Frustrating spins 3/2 on a 6-site fragment of the face-centred cubic lattice

All 6 sites have spin s = 3/2. H = Σ J Sᵢ·Sⱼ over 10 bonds:
J = 2 on 2–4
J = 1 on 1–2, 1–3, 3–4, 4–5, 4–6
J = x on 2–3, 2–5, 3–6, 5–6
As x rises from 0, bound the first point x* at which the ground state's total spin changes.

Bounds are rounded outwards (lower ones down, upper ones up), and the intercepts and slopes of the states' lines are rounded up. Percentages come from the printed bounds.

Write H = A + xB. For x ≤ 0, Lieb–Mattis applies to the sublattices {1,4} and {2,3,5,6}, of spins 2×3/2 = 3 and 4×3/2 = 6, so S = 3. Let E be the lowest energy with S = 3, and F that of the other 9 sectors. Certified diagonalization (<0.1 s) gives, at x = 0:
S | multiplets | energy ≥ | slope ⟨B⟩ ≤
0 | 34 | −15.107 | −1.543
1 | 90 | −16.241 | 0.821
2 | 120 | −17.545 | 4.216
3 | 120 | −18.912 | 8.623
4 | 96 | −16.803 | 8.444
5 | 64 | −13.759 | 8.486
6 | 35 | −9.575 | 8.712
The 3 sectors left out have energy ≥ −2.801.

Split B into solvable pieces, with S(…) summing spins:
  S(2,6)·S(3,5) ≥ −3×(3 + 1) = −12
So B ≥ −12. By Weyl, F ≥ −17.545 − 12x while E's state at x = 0 gives E ≤ −18.911 + 8.623x, so x* ≥ 1.366/20.623 ≥ 0.0662.

E and F are concave, so they lie above their chords and below their states' lines ⟨A⟩ + x⟨B⟩. The spin holds while one of E's lines is under F's chords, and has changed once one of F's lines is under E's chords. A coarse scan first finds the spin changed at x = 0.5, so start there.
x = 0.5: E ≥ −14.731 with line −18.66 + 7.859x, and F ≥ −16.321 (S = 0) with line −14.619 − 3.401x.
  −18.911 + 8.623x minus F's chord is −1.366 at 0 and 1.7215 at 0.5, so x* ≥ 0.5×1.366/3.0875 ≥ 0.22.
  S = 2's line from x = 0, −17.544 + 4.216x, minus E's chord is 1.368 at 0 and −0.705 at 0.5, so x* ≤ 0.5×1.368/2.073 ≤ 0.33.
x = 0.3: E ≥ −16.36 with line −18.863 + 8.345x, and F ≥ −16.382 (S = 2) with line −17.445 + 3.547x.
  −18.863 + 8.345x minus F's chord is −1.318 at 0 and 0.0225 at 0.3, so x* ≥ 0.3×1.318/1.3405 ≥ 0.2949.
  −17.445 + 3.547x minus E's chord is 1.467 at 0 and −0.0209 at 0.3, so x* ≤ 0.3×1.467/1.4879 ≤ 0.2958.

So 0.2949 ≤ x* ≤ 0.2958. The width is 0.31% of the lower end, and Weyl's bound reached 22% of that end. To first order in x, S = 2 would cross at (−17.545 + 18.912)/(8.623 − 4.216) ≈ 0.310. Classical spins start to cant near 0.309. Further diagonalization finds a ground state with S = 2 at x = 0.297; S = 0 at x = 0.5 and 1; S = 1 at x = 1.5; S = 2 at x = 2, 3 and 5; S = 3 at x = 10.